# Anderson's bound from overlapping clusters, with boundary terms: 5 electrons in 5 orbitals of CH₂=CHCH₂···H···NH₂ with H1 1.13 Å from C2 and 1.71 Å from N

The reacting complex CH₂=CHCH₂···H···NH₂, with H1 1.13 Å from C2 and 1.71 Å from N, in a straight line. Bond lengths in Å: N–H11 1.01. We keep 5 electrons in 5 atom-centred combinations of ROHF/cc-pVDZ orbitals of the doublet, and freeze the other 28. They are 1 = sp(N→H11), 2 = s(H11), 3 = s(H1), 4 = sp(C2→H1), 5 = p(N). Only the Coulomb integrals (pp|qq) and the larger exchange integrals (pq|pq) are kept, and the mean field of the others is included in h. Off-diagonal elements of h that are smaller than 40 millihartree are dropped.

H = Σ h_pq E_pq + ½ Σ (pq|rs) (E_pq E_rs − δ_qr E_ps), where E_pq = a†_p↑ a_q↑ + a†_p↓ a_q↓. It is defined by these rounded integrals, in units of 5 millihartree, with h_pq = h_qp and (pq|rs) = (qp|rs) = (rs|pq). Any others are zero.
h11 = −484, h22 = −345, h33 = −333, h44 = −304, h55 = −432, h12 = −85, h34 = −80, h35 = 27
(11|11) = 188, (11|22) = 106, (11|33) = 61, (11|44) = 41, (11|55) = 140, (22|22) = 157, (22|33) = 47, (22|44) = 34, (22|55) = 82, (33|33) = 167, (33|44) = 99, (33|55) = 66, (44|44) = 154, (44|55) = 42, (55|55) = 139
(15|15) = 14

Proved bounds are rounded outwards, and the gaps between them come from the printed numbers. Means, estimates and other approximate numbers below are rounded one at a time, so a list of them can miss its exact total in the last digit, and one that shows as zero may just be small. The bounds and gains that are used to compare choices come from unrounded coefficients, so a proof with rounded ones can differ from them. Choices that are combined are tuned again together, so their gains do not simply add.

The aim is to bound the lowest energy E of 5 electrons from below. If H is a sum of terms H_c on small clusters, and each has the lowest level e_c, then every H_c − e_c is a sum of squares, and E ≥ Σ e_c. Let z1 = E_11 − 1 be the excess of electrons in orbital 1, S1 its spin, T12 = E_12 + E_21 a hop and P12 = (E_12² + E_21²)/2 a pair hop, and so on.

## A trial state

For an upper bound use a Gutzwiller state ψ. Start from the determinant with these molecular orbitals, given as unnormalized combinations of orbitals 1 to 5:
two electrons in each of (4, 3, 0, 0, 0) and (0, 0, 15, 20, −7)
one up electron in (0, 0, 1, 6, 20)
Expand it in occupations of the original orbitals, and multiply each term by g_p for every doubly occupied p, with g = (0.8, 0.85, 0.95, 0.7, 0.5).
Summing exactly over its determinants gives ⟨z⟩ ≈ (0.21, −0.21, −0.14, 0.13, 0.01) and E ≤ −1472.20.

## Making H short-ranged

Choose a few clusters so that every hop and exchange integral lies in one, preferring those whose couplings are strong and share an orbital: A = {1, 2, 5}, B = {1, 3, 5} and C = {3, 4, 5}. We allow at most four clusters of three orbitals, and stop sooner if an extra one would add little in that respect.
In terms of the z, H has the constant −1187, the linear terms −49 z1 + 2.5 z2 + 23.5 z3 − 11 z4 − 39.5 z5, and the repulsion ½ Σ J_pq z_p z_q, with J_pq = (pp|qq) − ½ (pq|pq) for p ≠ q and J_pp = (pp|pp). An exchange integral also contributes (pq|pq)(P_pq − 2 S_p·S_q). The repulsion reaches beyond the clusters, so split it into a part that fits inside them and a long-ranged part W(z) that is a sum of squares when the charges add up to zero. The more is kept inside, the less is lost with W. Tuned numerically for clusters that share each term equally, and rounded, the part inside is
13.2 z1² + 28.3 z2² + 43.4 z3² + 40 z4² + 13.8 z5² − 22.8 z1 z2 + 4.9 z1 z3 + 12.4 z1 z5 − 17.5 z2 z5 + 22.5 z3 z4 − 13.1 z3 z5 − 27.7 z4 z5
Exact elimination shows that the rest, W, is nonnegative for charges that add up to zero. So W(z − m) ≥ 0 for m = (0.2, −0.2, −0.1, 0.1, 0), which is near ⟨z⟩ and has the same sum as z. Dropping that square leaves W(z) − W(z − m), which has at most a constant and terms that are linear in z. Since Σ z = 0, we can also take a tuned chemical potential μ = −28.4 from every linear term and put it in the constant, which matters because the number of electrons in a cluster is not fixed. Then
H ≥ −1187.052 − 15.55 z1 + 35.28 z2 + 53.35 z3 + 18.55 z4 − 7.82 z5 + 13.2 z1² + 28.3 z2² + 43.4 z3² + 40 z4² + 13.8 z5² − 22.8 z1 z2 + 4.9 z1 z3 + 12.4 z1 z5 − 17.5 z2 z5 + 22.5 z3 z4 − 13.1 z3 z5 − 27.7 z4 z5 − 85 T12 − 28 S1·S5 + 14 P15 − 80 T34 + 27 T35

## Equal shares

Divide each term about equally among the clusters that contain it:
HA = −7.8 z1 + 35.28 z2 − 2.6 z5 + 6.6 z1² + 28.3 z2² + 4.6 z5² − 22.8 z1 z2 − 85 T12 + 6.2 z1 z5 − 14 S1·S5 + 7 P15 − 17.5 z2 z5
HB = −7.75 z1 + 26.7 z3 − 2.6 z5 + 6.6 z1² + 21.7 z3² + 4.6 z5² + 4.9 z1 z3 + 6.2 z1 z5 − 14 S1·S5 + 7 P15 − 6.5 z3 z5 + 13.5 T35
HC = 26.65 z3 + 18.55 z4 − 2.62 z5 + 21.7 z3² + 40 z4² + 4.6 z5² + 22.5 z3 z4 − 80 T34 − 6.6 z3 z5 + 13.5 T35 − 27.7 z4 z5

| cluster | lowest level, rounded down, with its three best numbers of electrons |
| --- | --- |
| A | −145.66 with 2 (singlet); −147.54 with 3 (doublet); −142.4 with 4 (singlet) |
| B | −18.7 with 2 (singlet); −20.76 with 3 (doublet); −20.7 with 4 (singlet) |
| C | −137.82 with 2 (singlet); −143.47 with 3 (doublet); −143.48 with 4 (singlet) |

So E ≥ −1187.052 − 147.54 − 20.76 − 143.48 = −1498.832.

## Where the clusters disagree

The bound can be low because we dropped a square, or because the separate ground states of the clusters fail to fit together into one state of all the electrons. To fit, they must at least agree about the orbitals that they share. We compare seven types of operator on those orbitals: charges, squared charges, products of charges, hops, spin couplings, pair hops and hops times charges, by which we mean (z_p + z_q) T_pq. Here are the means in those ground states, for up to three operators of each type, on which they differ most.

| operator | in each cluster | in ψ |
| --- | --- | --- |
| z1 | 0.18 in A, 0.00 in B | 0.21 |
| z3 | −0.33 in B, −0.14 in C | −0.14 |
| z5 | 0.00 in A, 0.33 in B, 0.98 in C | 0.01 |
| z1² | 0.44 in A, 0.00 in B | 0.44 |
| z3² | 0.39 in B, 0.45 in C | 0.42 |
| z5² | 0.00 in A, 0.39 in B, 0.98 in C | 0.04 |
| S1·S5 | 0.02 in A, 0.10 in B | 0.00 |
| z3 z5 | −0.39 in B, −0.15 in C | −0.02 |
| T35 | −1.67 in B, −0.26 in C | −0.40 |
| S3·S5 | −0.43 in B, −0.01 in C | −0.03 |
| P35 | 0.21 in B, 0.01 in C | 0.02 |
| (z3 + z5) T35 | 0.00 in B, −0.13 in C | 0.02 |

Adding x times an operator to one cluster and taking it from another leaves the sum unchanged. To first order it raises the bound by x times the difference of the means, so it should be added where its mean is larger. But that holds only until another level of a cluster becomes its lowest, which can be almost at once, as tuning μ tends to leave two levels nearly tied. So the means are only a guide. Even operators that aren't in H can be moved.

Here is the bound when some types of operator may be moved in the best way, with μ and the split of the repulsion tuned again each time (computed, not proved). With exactly equal shares it is about −1498.70, and all the types together would give about −1475.35. To find which of them matter, add them one at a time, best first. Stop at four, or once all the rest would gain less than 1 millihartree or 8% of the remaining gap to the upper bound. Besides rounding, two things can make a proof fall short of these bounds: its tuning favours small coefficients, and leaves W a safety margin.

Alone: charges, −1489.86; squared charges, −1492.06; products of charges, −1490.38; hops, −1489.20; spin couplings, −1495.04; pair hops, −1497.40; hops times charges, −1497.16. Take the hops.

Adding next: charges, −1480.74; squared charges, −1487.81; products of charges, −1488.11; spin couplings, −1487.83; pair hops, −1488.42; hops times charges, −1488.64. Take the charges.

Adding next: squared charges, −1477.18; products of charges, −1477.79; spin couplings, −1479.49; pair hops, −1479.80; hops times charges, −1480.58. Take the squared charges.

Adding next: products of charges, −1477.18; spin couplings, −1475.57; pair hops, −1477.07; hops times charges, −1477.18. Take the spin couplings.

## A second bound

Tuned again for that choice, and rounded, the part inside is
7.7 z1² + z2² + 91.2 z3² + 96.1 z4² + 11.2 z5² − 57.7 z1 z2 + 6.9 z1 z3 + 7.3 z1 z5 − 36.4 z2 z5 + 125.9 z3 z4 + 15.8 z3 z5 + 3.4 z4 z5
Exact elimination shows that the new W is also nonnegative for charges that add up to zero. With the same m, and μ = −27.8,
H ≥ −1187.003 − 20.73 z1 + 30.74 z2 + 51.57 z3 + 17.07 z4 − 11.4 z5 + 7.7 z1² + z2² + 91.2 z3² + 96.1 z4² + 11.2 z5² − 57.7 z1 z2 + 6.9 z1 z3 + 7.3 z1 z5 − 36.4 z2 z5 + 125.9 z3 z4 + 15.8 z3 z5 + 3.4 z4 z5 − 85 T12 − 28 S1·S5 + 14 P15 − 80 T34 + 27 T35

Letting the hops, charges, squared charges and spin couplings move, and rounding, gives
HA = −17.6 z1 + 30.74 z2 − 7.7 z5 + 3.8 z1² + z2² + 2.7 z5² − 57.7 z1 z2 − 85 T12 + 3.6 z1 z5 − 28 S1·S5 + 7 P15 − 36.4 z2 z5
HB = −3.13 z1 − 3.1 z3 − 3.9 z5 + 3.9 z1² + 3.1 z3² + 8.8 z5² + 6.9 z1 z3 + 3.7 z1 z5 + 7 P15 + 7.9 z3 z5 + 0.5 T35 − 0.3 S3·S5
HC = 54.67 z3 + 17.07 z4 + 0.2 z5 + 88.1 z3² + 96.1 z4² − 0.3 z5² + 125.9 z3 z4 − 80 T34 + 7.9 z3 z5 + 26.5 T35 + 0.3 S3·S5 + 3.4 z4 z5

| cluster | lowest level, rounded down, with its three best numbers of electrons |
| --- | --- |
| A | −146.85 with 2 (singlet); −146.79 with 3 (doublet); −146.8 with 4 (singlet) |
| B | 6.16 with 2 (singlet); −0.08 with 3 (doublet); −0.06 with 4 (singlet) |
| C | −141.73 with 2 (singlet); −141.8 with 3 (doublet); −141.82 with 4 (singlet) |

So E ≥ −1187.003 − 146.85 − 0.08 − 141.82 = −1475.753.

The lower bound is at most 3.56 below the upper bound. Evaluating each nonnegative part in ψ shows where that slack lies.

| part | slack |
| --- | --- |
| the dropped square W(z − m) | 0.10 |
| cluster A, above its lowest level | 0.73 |
| cluster B, above its lowest level | 2.60 |
| cluster C, above its lowest level | 0.12 |
| rounding of the total and of the rows above | 0.01 |

## Result

So, rounding outwards, −1475.76 ≤ E ≤ −1472.20 is proved for this Hamiltonian. The window is 3.56 wide (about 18 millihartree). Diagonalizing in floating point gives E ≈ −1472.84, which isn't part of the proof.

# The same method for 5 electrons in 5 orbitals of CH₂=CHCH₂···H···NH₂ with H1 1.32 Å from C2 and 1.24 Å from N

The reacting complex CH₂=CHCH₂···H···NH₂, with H1 1.32 Å from C2 and 1.24 Å from N, in a straight line. Bond lengths in Å: N–H11 1.01. We keep 5 electrons in 5 atom-centred combinations of ROHF/cc-pVDZ orbitals of the doublet, and freeze the other 28. They are 1 = sp(N→H11), 2 = s(H11), 3 = s(H1), 4 = sp(C2), 5 = sp(N). Only the Coulomb integrals (pp|qq) and the larger exchange integrals (pq|pq) are kept, and the mean field of the others is included in h. Off-diagonal elements of h that are smaller than 40 millihartree are dropped.

H = Σ h_pq E_pq + ½ Σ (pq|rs) (E_pq E_rs − δ_qr E_ps), where E_pq = a†_p↑ a_q↑ + a†_p↓ a_q↓. It is defined by these rounded integrals, in units of 5 millihartree, with h_pq = h_qp and (pq|rs) = (qp|rs) = (rs|pq). Any others are zero.
h11 = −514, h22 = −354, h33 = −370, h44 = −294, h55 = −473, h12 = −85, h13 = −11, h15 = −13, h23 = −11, h34 = −66, h35 = −64, h45 = 8
(11|11) = 188, (11|22) = 106, (11|33) = 77, (11|44) = 45, (11|55) = 143, (22|22) = 157, (22|33) = 54, (22|44) = 37, (22|55) = 81, (33|33) = 173, (33|44) = 88, (33|55) = 92, (44|44) = 131, (44|55) = 50, (55|55) = 153
(15|15) = 14

The aim is to bound the lowest energy E of 5 electrons from below.

## A trial state

For an upper bound use a Gutzwiller state ψ. Start from the determinant with these molecular orbitals, given as unnormalized combinations of orbitals 1 to 5:
two electrons in each of (20, 17, 1, −1, 1) and (0, −1, 17, 18, 20)
one up electron in (1, 2, 2, 20, −20)
Expand it in occupations of the original orbitals, and multiply each term by g_p for every doubly occupied p, with g = (0.9, 0.75, 1, 0.65, 0.6).
Summing exactly over its determinants gives ⟨z⟩ ≈ (0.20, −0.20, −0.18, 0.06, 0.12) and E ≤ −1534.44.

## Making H short-ranged

Choose a few clusters so that every hop and exchange integral lies in one, preferring those whose couplings are strong and share an orbital: A = {1, 2, 3}, B = {1, 2, 5}, C = {1, 3, 5} and D = {3, 4, 5}. We allow at most four clusters of three orbitals, and stop sooner if an extra one would add little in that respect.
In terms of the z, H has the constant −1239, the linear terms −56 z1 + 2.5 z2 + 27.5 z3 − 8.5 z4 − 37.5 z5, and the repulsion ½ Σ J_pq z_p z_q, with J_pq = (pp|qq) − ½ (pq|pq) for p ≠ q and J_pp = (pp|pp). An exchange integral also contributes (pq|pq)(P_pq − 2 S_p·S_q). The repulsion reaches beyond the clusters, so split it into a part that fits inside them and a long-ranged part W(z) that is a sum of squares when the charges add up to zero. Tuned numerically for clusters that share each term equally, and rounded, the part inside is
38 z1² + 31.1 z2² + 47.7 z3² + 63.9 z4² + 49.1 z5² + 2.7 z1 z2 − 0.5 z1 z3 + 63.2 z1 z5 − 15.6 z2 z3 + 16.3 z2 z5 + 48.1 z3 z4 + 26.7 z3 z5 + 21.2 z4 z5
Exact elimination shows that the rest, W, is nonnegative for charges that add up to zero. So W(z − m) ≥ 0 for m = (0.2, −0.2, −0.2, 0.1, 0.1), which is near ⟨z⟩ and has the same sum as z. Dropping that square leaves W(z) − W(z − m), which has at most a constant and terms that are linear in z. Since Σ z = 0, we can also take a tuned chemical potential μ = −5.1 from every linear term and put it in the constant, which matters because the number of electrons in a cluster is not fixed. Then
H ≥ −1239.036 − 52.88 z1 + 5.55 z2 + 29.18 z3 − 6.58 z4 − 35.48 z5 + 38 z1² + 31.1 z2² + 47.7 z3² + 63.9 z4² + 49.1 z5² + 2.7 z1 z2 − 0.5 z1 z3 + 63.2 z1 z5 − 15.6 z2 z3 + 16.3 z2 z5 + 48.1 z3 z4 + 26.7 z3 z5 + 21.2 z4 z5 − 85 T12 − 11 T13 − 13 T15 − 28 S1·S5 + 14 P15 − 11 T23 − 66 T34 − 64 T35 + 8 T45

## Equal shares

Divide each term about equally among the clusters that contain it:
HA = −17.6 z1 + 2.8 z2 + 9.7 z3 + 12.7 z1² + 15.6 z2² + 15.9 z3² + 1.4 z1 z2 − 42.5 T12 − 0.3 z1 z3 − 5.5 T13 − 15.6 z2 z3 − 11 T23
HB = −17.6 z1 + 2.75 z2 − 11.8 z5 + 12.7 z1² + 15.5 z2² + 16.4 z5² + 1.3 z1 z2 − 42.5 T12 + 31.6 z1 z5 − 6.5 T15 − 14 S1·S5 + 7 P15 + 16.3 z2 z5
HC = −17.68 z1 + 9.7 z3 − 11.8 z5 + 12.6 z1² + 15.9 z3² + 16.4 z5² − 0.2 z1 z3 − 5.5 T13 + 31.6 z1 z5 − 6.5 T15 − 14 S1·S5 + 7 P15 + 13.3 z3 z5 − 32 T35
HD = 9.78 z3 − 6.58 z4 − 11.88 z5 + 15.9 z3² + 63.9 z4² + 16.3 z5² + 48.1 z3 z4 − 66 T34 + 13.4 z3 z5 − 32 T35 + 21.2 z4 z5 + 8 T45

| cluster | lowest level, rounded down, with its three best numbers of electrons |
| --- | --- |
| A | −76.27 with 2 (singlet); −76.3 with 3 (doublet); −50.13 with 4 (singlet) |
| B | −51.45 with 2 (singlet); −75.53 with 3 (doublet); −69.33 with 4 (singlet) |
| C | −44.35 with 2 (singlet); −61 with 3 (doublet); −61.12 with 4 (singlet) |
| D | −98.46 with 2 (singlet); −129.72 with 3 (doublet); −129.83 with 4 (singlet) |

So E ≥ −1239.036 − 76.3 − 75.53 − 61.12 − 129.83 = −1581.816.

## Where the clusters disagree

The bound can be low because we dropped a square, or because the separate ground states of the clusters fail to fit together into one state of all the electrons. Here are the means in those ground states, for up to three operators of each type, on which they differ most.

| operator | in each cluster | in ψ |
| --- | --- | --- |
| z1 | 0.17 in A, 0.17 in B, 1.00 in C | 0.20 |
| z3 | 0.01 in A, 0.13 in C, 0.00 in D | −0.18 |
| z5 | 0.01 in B, −0.12 in C, 0.85 in D | 0.12 |
| z1² | 0.45 in A, 0.44 in B, 1.00 in C | 0.43 |
| z3² | 0.03 in A, 0.44 in C, 0.46 in D | 0.45 |
| z5² | 0.02 in B, 0.44 in C, 0.85 in D | 0.28 |
| z1 z3 | −0.01 in A, 0.12 in C | −0.04 |
| T13 | 0.06 in A, −0.07 in C | 0.12 |
| (z1 + z3) T13 | 0.15 in A, −0.03 in C | 0.00 |
| z1 z5 | −0.01 in B, −0.13 in C | 0.02 |
| T15 | 0.28 in B, 0.09 in C | 0.06 |
| P15 | 0.01 in B, −0.04 in C | 0.00 |
| z3 z5 | −0.43 in C, −0.09 in D | −0.21 |
| T35 | 1.96 in C, 0.79 in D | 1.30 |
| S3·S5 | −0.42 in C, −0.05 in D | −0.23 |
| P35 | 0.42 in C, 0.06 in D | 0.18 |
| (z3 + z5) T35 | 0.00 in C, 0.39 in D | −0.01 |

Here is the bound when some types of operator may be moved in the best way, with μ and the split of the repulsion tuned again each time (computed, not proved). With exactly equal shares it is about −1581.54, and all the types together would give about −1542.13.

Alone: charges, −1565.85; squared charges, −1572.41; products of charges, −1569.23; hops, −1561.19; spin couplings, −1570.44; pair hops, −1574.00; hops times charges, −1578.98. Take the hops.

Adding next: charges, −1551.52; squared charges, −1558.80; products of charges, −1560.17; spin couplings, −1560.03; pair hops, −1559.79; hops times charges, −1559.02. Take the charges.

Adding next: squared charges, −1545.18; products of charges, −1549.02; spin couplings, −1549.71; pair hops, −1550.18; hops times charges, −1550.94. Take the squared charges.

Adding next: products of charges, −1544.06; spin couplings, −1543.64; pair hops, −1544.26; hops times charges, −1544.73. Take the spin couplings.

## A second bound

Tuned again for that choice, and rounded, the part inside is
36.4 z1² + 28.9 z2² + 64.4 z3² + 78.1 z4² + 6.6 z5² − 1.2 z1 z2 − 2.7 z1 z3 + 8.5 z1 z5 − 17.7 z2 z3 − 38.5 z2 z5 + 78.5 z3 z4 − 7.3 z4 z5
Exact elimination shows that the new W is also nonnegative for charges that add up to zero. With the same m, and μ = −22.2,
H ≥ −1239 − 30.89 z1 + 27.61 z2 + 52.61 z3 + 16.61 z4 − 12.39 z5 + 36.4 z1² + 28.9 z2² + 64.4 z3² + 78.1 z4² + 6.6 z5² − 1.2 z1 z2 − 2.7 z1 z3 + 8.5 z1 z5 − 17.7 z2 z3 − 38.5 z2 z5 + 78.5 z3 z4 − 7.3 z4 z5 − 85 T12 − 11 T13 − 13 T15 − 28 S1·S5 + 14 P15 − 11 T23 − 66 T34 − 64 T35 + 8 T45

Letting the hops, charges, squared charges and spin couplings move, and rounding, gives
HA = −36.2 z1 − 19.2 z2 − 6.4 z3 + 2.2 z1² + 10.1 z2² + 1.7 z3² − 0.6 z1 z2 − 31.3 T12 + 14.3 S1·S2 − 1.4 z1 z3 − 11 T13 + 0.2 S1·S3 − 17.7 z2 z3 − 11 T23
HB = 7.1 z1 + 46.81 z2 − 12.4 z5 + 32.4 z1² + 18.8 z2² + 6.2 z5² − 0.6 z1 z2 − 53.7 T12 − 14.3 S1·S2 + 4.3 z1 z5 − 12.5 T15 − 27.6 S1·S5 + 7 P15 − 38.5 z2 z5
HC = −1.79 z1 + 0.6 z3 − 5.4 z5 + 1.8 z1² + 0.5 z3² + 14 z5² − 1.3 z1 z3 − 0.2 S1·S3 + 4.2 z1 z5 − 0.5 T15 − 0.4 S1·S5 + 7 P15 − 5.7 T35 − 9 S3·S5
HD = 58.41 z3 + 16.61 z4 + 5.41 z5 + 62.2 z3² + 78.1 z4² − 13.6 z5² + 78.5 z3 z4 − 66 T34 − 58.3 T35 + 9 S3·S5 − 7.3 z4 z5 + 8 T45

| cluster | lowest level, rounded down, with its three best numbers of electrons |
| --- | --- |
| A | −67.42 with 3 (doublet); −67.46 with 5 (doublet); −67.5 with 6 (singlet) |
| B | −86.13 with 2 (singlet); −86.1 with 3 (doublet); −86.09 with 4 (singlet) |
| C | −2.38 with 2 (singlet); −2.4 with 3 (quartet); −2.42 with 4 (triplet) |
| D | −148.76 with 2 (singlet); −148.77 with 3 (doublet); −148.72 with 4 (singlet) |

So E ≥ −1239 − 67.5 − 86.13 − 2.42 − 148.77 = −1543.82.

The lower bound is at most 9.38 below the upper bound.

| part | slack |
| --- | --- |
| the dropped square W(z − m) | 0.00 |
| cluster A, above its lowest level | 3.46 |
| cluster B, above its lowest level | 4.14 |
| cluster C, above its lowest level | 1.01 |
| cluster D, above its lowest level | 0.76 |
| rounding of the total and of the rows above | 0.01 |

## Result

So −1543.82 ≤ E ≤ −1534.44 is proved for this Hamiltonian. The window is 9.38 wide (about 47 millihartree). Diagonalizing in floating point gives E ≈ −1535.49, which isn't part of the proof.

# The same method for two N–H σ bonds and one unpaired electron of CH₂=CHCH₂···H···NH₂ with H1 1.79 Å from C2 and 1.05 Å from N

The reacting complex CH₂=CHCH₂···H···NH₂, with H1 1.79 Å from C2 and 1.05 Å from N, in a straight line. Bond lengths in Å: N–H11 1.01. We keep 5 electrons in 5 atom-centred combinations of ROHF/cc-pVDZ orbitals of the doublet, and freeze the other 28. They are 1 = sp(N→H11), 2 = s(H11), 3 = s(H1), 4 = sp(N→H1), 5 = sp(C2). Only the Coulomb integrals (pp|qq) and the larger exchange integrals (pq|pq) are kept, and the mean field of the others is included in h. Off-diagonal elements of h that are smaller than 40 millihartree are dropped.

H = Σ h_pq E_pq + ½ Σ (pq|rs) (E_pq E_rs − δ_qr E_ps), where E_pq = a†_p↑ a_q↑ + a†_p↓ a_q↓. It is defined by these rounded integrals, in units of 5 millihartree, with h_pq = h_qp and (pq|rs) = (qp|rs) = (rs|pq). Any others are zero.
h11 = −515, h22 = −351, h33 = −383, h44 = −515, h55 = −259, h12 = −85, h13 = −12, h14 = −22, h23 = −16, h24 = −11, h34 = −85, h35 = −38, h45 = 10
(11|11) = 186, (11|22) = 105, (11|33) = 81, (11|44) = 148, (11|55) = 39, (22|22) = 157, (22|33) = 57, (22|44) = 81, (22|55) = 33, (33|33) = 166, (33|44) = 106, (33|55) = 69, (44|44) = 183, (44|55) = 45, (55|55) = 116
(14|14) = 14

The aim is to bound the lowest energy E of 5 electrons from below.

## A trial state

For an upper bound use a Gutzwiller state ψ. Start from the determinant with these molecular orbitals, given as unnormalized combinations of orbitals 1 to 5:
two electrons in each of (20, 18, 0, 0, −1) and (0, 0, 7, 10, 3)
one up electron in (1, 1, 2, −7, 20)
Expand it in occupations of the original orbitals, and multiply each term by g_p for every doubly occupied p, with g = (0.95, 0.7, 1, 0.7, 0.55).
Summing exactly over its determinants gives ⟨z⟩ ≈ (0.20, −0.20, −0.17, 0.21, −0.03) and E ≤ −1568.51.

## Making H short-ranged

Choose a few clusters so that every hop and exchange integral lies in one, preferring those whose couplings are strong and share an orbital: A = {1, 2, 3}, B = {1, 2, 4}, C = {1, 3, 4} and D = {3, 4, 5}. We allow at most four clusters of three orbitals, and stop sooner if an extra one would add little in that respect.
In terms of the z, H has the constant −1266, the linear terms −56 z1 + 3.5 z2 + 13 z3 − 50.5 z4 − 15 z5, and the repulsion ½ Σ J_pq z_p z_q, with J_pq = (pp|qq) − ½ (pq|pq) for p ≠ q and J_pp = (pp|pp). An exchange integral also contributes (pq|pq)(P_pq − 2 S_p·S_q). The repulsion reaches beyond the clusters, so split it into a part that fits inside them and a long-ranged part W(z) that is a sum of squares when the charges add up to zero. Tuned numerically for clusters that share each term equally, and rounded, the part inside is
31.3 z1² + 22.8 z2² + 56.4 z3² + 28.2 z4² + 80.6 z5² − 12.3 z1 z2 − 7.1 z1 z3 + 16.1 z1 z4 − 25.1 z2 z3 − 37.9 z2 z4 + 16.2 z3 z4 + 65.1 z3 z5 + 4.4 z4 z5
Exact elimination shows that the rest, W, is nonnegative for charges that add up to zero. So W(z − m) ≥ 0 for m = (0.2, −0.2, −0.2, 0.2, 0), which is near ⟨z⟩ and has the same sum as z. Dropping that square leaves W(z) − W(z − m), which has at most a constant and terms that are linear in z. Since Σ z = 0, we can also take a tuned chemical potential μ = −2.8 from every linear term and put it in the constant, which matters because the number of electrons in a cluster is not fixed. Then
H ≥ −1266.008 − 44.62 z1 + 14.84 z2 + 24.32 z3 − 39.14 z4 − 3.66 z5 + 31.3 z1² + 22.8 z2² + 56.4 z3² + 28.2 z4² + 80.6 z5² − 12.3 z1 z2 − 7.1 z1 z3 + 16.1 z1 z4 − 25.1 z2 z3 − 37.9 z2 z4 + 16.2 z3 z4 + 65.1 z3 z5 + 4.4 z4 z5 − 85 T12 − 12 T13 − 22 T14 − 28 S1·S4 + 14 P14 − 16 T23 − 11 T24 − 85 T34 − 38 T35 + 10 T45

## Equal shares

Divide each term about equally among the clusters that contain it:
HA = −14.9 z1 + 7.4 z2 + 8.1 z3 + 10.4 z1² + 11.4 z2² + 18.8 z3² − 6.2 z1 z2 − 42.5 T12 − 3.5 z1 z3 − 6 T13 − 25.1 z2 z3 − 16 T23
HB = −14.9 z1 + 7.44 z2 − 13 z4 + 10.4 z1² + 11.4 z2² + 9.4 z4² − 6.1 z1 z2 − 42.5 T12 + 8.1 z1 z4 − 11 T14 − 14 S1·S4 + 7 P14 − 37.9 z2 z4 − 11 T24
HC = −14.82 z1 + 8.1 z3 − 13 z4 + 10.5 z1² + 18.8 z3² + 9.4 z4² − 3.6 z1 z3 − 6 T13 + 8 z1 z4 − 11 T14 − 14 S1·S4 + 7 P14 + 8.1 z3 z4 − 42.5 T34
HD = 8.12 z3 − 13.14 z4 − 3.66 z5 + 18.8 z3² + 9.4 z4² + 80.6 z5² + 8.1 z3 z4 − 42.5 T34 + 65.1 z3 z5 − 38 T35 + 4.4 z4 z5 + 10 T45

| cluster | lowest level, rounded down, with its three best numbers of electrons |
| --- | --- |
| A | −77.97 with 2 (singlet); −77.95 with 3 (doublet); −53.11 with 4 (singlet) |
| B | −76.71 with 2 (singlet); −78.49 with 3 (doublet); −78.43 with 4 (singlet) |
| C | −62.45 with 2 (singlet); −80.85 with 3 (doublet); −80.74 with 4 (singlet) |
| D | −59.86 with 2 (singlet); −96 with 3 (doublet); −96.04 with 4 (singlet) |

So E ≥ −1266.008 − 77.97 − 78.49 − 80.85 − 96.04 = −1599.358.

## Where the clusters disagree

The bound can be low because we dropped a square, or because the separate ground states of the clusters fail to fit together into one state of all the electrons. Here are the means in those ground states, for up to three operators of each type, on which they differ most.

| operator | in each cluster | in ψ |
| --- | --- | --- |
| z2 | −0.36 in A, −0.20 in B | −0.20 |
| z3 | −0.84 in A, −0.21 in C, −0.02 in D | −0.17 |
| z4 | 0.06 in B, 0.16 in C, 0.75 in D | 0.21 |
| z1² | 0.47 in A, 0.45 in B, 0.06 in C | 0.43 |
| z3² | 0.84 in A, 0.47 in C, 0.47 in D | 0.45 |
| z4² | 0.06 in B, 0.46 in C, 0.76 in D | 0.44 |
| T12 | 1.74 in A, 1.88 in B | 1.92 |
| S1·S2 | −0.32 in A, −0.39 in B | −0.43 |
| P12 | 0.32 in A, 0.38 in B | 0.38 |
| (z1 + z2) T12 | −0.15 in A, −0.06 in B | 0.00 |
| z1 z3 | −0.26 in A, −0.03 in C | −0.04 |
| T13 | 0.88 in A, 0.29 in C | 0.02 |
| S1·S3 | −0.08 in A, −0.02 in C | 0.00 |
| P13 | 0.06 in A, 0.00 in C | 0.00 |
| (z1 + z3) T13 | −0.32 in A, 0.13 in C | 0.00 |
| z3 z4 | −0.44 in C, −0.17 in D | −0.40 |
| T34 | 1.89 in C, 1.01 in D | 1.84 |
| S3·S4 | −0.38 in C, −0.08 in D | −0.38 |
| P34 | 0.40 in C, 0.09 in D | 0.36 |
| (z3 + z4) T34 | −0.06 in C, 0.48 in D | 0.04 |

Here is the bound when some types of operator may be moved in the best way, with μ and the split of the repulsion tuned again each time (computed, not proved). With exactly equal shares it is about −1599.16, and all the types together would give about −1581.89.

Alone: charges, −1590.95; squared charges, −1596.20; products of charges, −1595.43; hops, −1595.75; spin couplings, −1597.47; pair hops, −1597.68; hops times charges, −1596.84. Take the charges.

Adding next: squared charges, −1586.28; products of charges, −1588.58; hops, −1589.14; spin couplings, −1590.07; pair hops, −1590.28; hops times charges, −1590.45. Take the squared charges.

Adding next: products of charges, −1584.34; hops, −1585.12; spin couplings, −1584.19; pair hops, −1585.56; hops times charges, −1586.18. Take the spin couplings.

Adding next: products of charges, −1583.05; hops, −1583.82; pair hops, −1583.87; hops times charges, −1584.07. Take the products of charges.

## A second bound

Tuned again for that choice, and rounded, the part inside is
43.5 z1² + 35 z2² + 4.6 z3² + 23.9 z4² + 68.4 z5² + 12.1 z1 z2 − 46.8 z1 z3 + 24 z1 z4 − 64.8 z2 z3 − 30 z2 z4 − 39.9 z3 z4 + 1.2 z3 z5 − 12.1 z4 z5
Exact elimination shows that the new W is also nonnegative for charges that add up to zero. With the same m, and μ = −1,
H ≥ −1266.008 − 55.94 z1 + 3.52 z2 + 13.02 z3 − 50.44 z4 − 14.94 z5 + 43.5 z1² + 35 z2² + 4.6 z3² + 23.9 z4² + 68.4 z5² + 12.1 z1 z2 − 46.8 z1 z3 + 24 z1 z4 − 64.8 z2 z3 − 30 z2 z4 − 39.9 z3 z4 + 1.2 z3 z5 − 12.1 z4 z5 − 85 T12 − 12 T13 − 22 T14 − 28 S1·S4 + 14 P14 − 16 T23 − 11 T24 − 85 T34 − 38 T35 + 10 T45

Letting the charges, squared charges, spin couplings and products of charges move, and rounding, gives
HA = −14.2 z1 + 7.9 z2 − 4.9 z3 + 25.8 z1² + 25.2 z2² + 2.9 z3² + 25.5 z1 z2 − 42.5 T12 + 6.9 S1·S2 − 51 z1 z3 − 6 T13 + 8.4 S1·S3 − 64.8 z2 z3 − 16 T23
HB = −35.7 z1 − 4.38 z2 − 11 z4 + 17.9 z1² + 9.8 z2² + 3.7 z4² − 13.4 z1 z2 − 42.5 T12 − 6.9 S1·S2 + 1.5 z1 z4 − 11 T14 − 5.9 S1·S4 + 7 P14 − 30 z2 z4 − 11 T24
HC = −6.04 z1 − 10.3 z3 − 39.9 z4 − 0.2 z1² + 12.4 z3² + 47 z4² + 4.2 z1 z3 − 6 T13 − 8.4 S1·S3 + 22.5 z1 z4 − 11 T14 − 22.1 S1·S4 + 7 P14 − 0.6 z3 z4 − 42.5 T34 − 36 S3·S4
HD = 28.22 z3 + 0.46 z4 − 14.94 z5 − 10.7 z3² − 26.8 z4² + 68.4 z5² − 39.3 z3 z4 − 42.5 T34 + 36 S3·S4 + 1.2 z3 z5 − 38 T35 − 12.1 z4 z5 + 10 T45

| cluster | lowest level, rounded down, with its three best numbers of electrons |
| --- | --- |
| A | −80.55 with 3 (doublet); −80.61 with 4 (singlet); −80.64 with 5 (doublet) |
| B | −71.16 with 2 (singlet); −71.18 with 3 (doublet); −71.26 with 4 (singlet) |
| C | −50.76 with 2 (singlet); −50.77 with 3 (doublet); −50.78 with 4 (singlet) |
| D | −114.59 with 1 (doublet); −114.65 with 3 (doublet); −114.65 with 4 (singlet) |

So E ≥ −1266.008 − 80.64 − 71.26 − 50.78 − 114.65 = −1583.338.

The lower bound is at most 14.83 below the upper bound.

| part | slack |
| --- | --- |
| the dropped square W(z − m) | 0.09 |
| cluster A, above its lowest level | 3.94 |
| cluster B, above its lowest level | 4.67 |
| cluster C, above its lowest level | 5.61 |
| cluster D, above its lowest level | 0.51 |
| rounding of the total and of the rows above | 0.01 |

## Result

So, rounding outwards, −1583.34 ≤ E ≤ −1568.51 is proved for this Hamiltonian. The window is 14.83 wide (about 74 millihartree). Diagonalizing in floating point gives E ≈ −1569.55, which isn't part of the proof.